Two electrons in a quartic double well, in one dimension

Two electrons (ħ = m = 1) move in the continuum on the whole line, in the potential v(x) = 0.25x⁴ − x². They have the softened Coulomb repulsion w(r) = 2/√(r² + 1). E is the lowest singlet, and E′ the lowest triplet.

Bounds, including those on orbital energies and Onsager's cost, are rounded outwards (lower ones down, upper ones up). Tabulated gaps and the percentage recovered come from the printed numbers.

Cutting the line at ±4 with Neumann conditions can only lower E, and v ≥ 48.000 outside. With one or two electrons out there, their repulsion dropped and the rest bounded as below, the energy is at least −0.300 + 48.000 = 47.700 or 2 × 48.000 = 96.000. So a lower bound for |x| < 4 holds on the whole line, up to 47.700.

Inside the cuts, orbitals 1 to 3 have energies of at least −0.300, 0.046, 1.227. Dropping w gives E ≥ −2 × 0.300 = −0.600.

Onsager: w is positive definite, so the two electrons with countercharges 0.9 and 0.9 at −1.25 and 1.25 have energy ≥ 0, self-terms included. In place of their repulsion, v gains 0.9w(|x + 1.25|) + 0.9w(|x − 1.25|), at a cost of ½(2 + 0.9² + 0.9²)w(0) + 0.81w(2.5) ≤ 4.222. The new levels inside the cuts give E ≥ 2 × 2.040 − 4.222 = −0.142, recovering 41% of w's effect (about 1.11).

A preliminary trial state gives E ≤ 0.52. Bazley's inequality w ≥ P[P(w + c)⁻¹P]⁻¹P − c holds for any projection P and shift c > 0. If P keeps the orbital products with energy under the cutoff 0.52 + c, all others stay at or above 0.52, and a finite matrix gives the bound. For the orbitals (1,1) alone, ⟨w⟩ ≈ 1.343 would become 1/0.6642 − 0.3 ≈ 1.206 at c = 0.3. The cutoff 0.82 keeps (1,1), (1,2) and (2,2), where 1/(w + 0.3) ≈ [[0.664, 0, −0.175], [0, 0.534, 0], [−0.175, 0, 0.737]]. From unrounded entries and orbital energies, H becomes [[0.7067, 0, 0.3804], [0, 1.3203, 0], [0.3804, 0, 1.2390]], which gives 0.508. The final trial state's main configurations in the first eight orbitals have these uncertified weights.
orbitals | energy | in that matrix's lowest state | in the final trial state
(1,1) | −2 × 0.300 = −0.600 | 0.7866 | 0.7664
(2,2) | 2 × 0.046 = 0.092 | 0.2134 | 0.2076
(1,3) | −0.300 + 1.227 = 0.927 | left out | 0.0256
all others | – | under 0.0005 | 0.0004

Rayleigh–Ritz with walls at ±4 gives upper bounds, and gaps are relative to w's effect, 1.11.
c | cutoff | Neumann states | lower | upper | gap | time
0.3 | 0.82 | 3 | 0.508 | 0.561 | 4.8% | 20 ms
3 | 3.52 | 8 | 0.51333 | 0.51362 | 0.026% | 20 ms
10 | 10.52 | 27 | 0.5133568 | 0.5133601 | 0.00030% | 20 ms
At the fixed cutoff 3.52, c = 0.15 gives 0.512771, c = 1.5 gives 0.513186, c = 3 gives 0.513336 and c = 3.3 gives only the omitted states' 3.52 − 3.3 = 0.22. Altogether 0.5133568 ≤ E ≤ 0.5133601. Even without w, the enclosures of the orbital energies would leave a gap of 1.7×10⁻⁶.

The same method encloses the other state.
state | bound without w (inside the cuts) | main orbitals and weight | lower | upper | minus E
lowest triplet | −0.254 | (1,2), 98% | 0.5942880 | 0.5942902 | [0.0809279, 0.0809334]

Other repulsions give:
w | E | E′ − E
0.2/√(r² + 1) | [−0.46720, −0.46719] | [0.30224, 0.30226]
0.5/√(r² + 1) | [−0.27873, −0.27872] | [0.24451, 0.24453]
1/√(r² + 1) | [0.01066, 0.01067] | [0.16905, 0.16908]
3/√(r² + 1) | [0.95280, 0.95282] | [0.04078, 0.04081]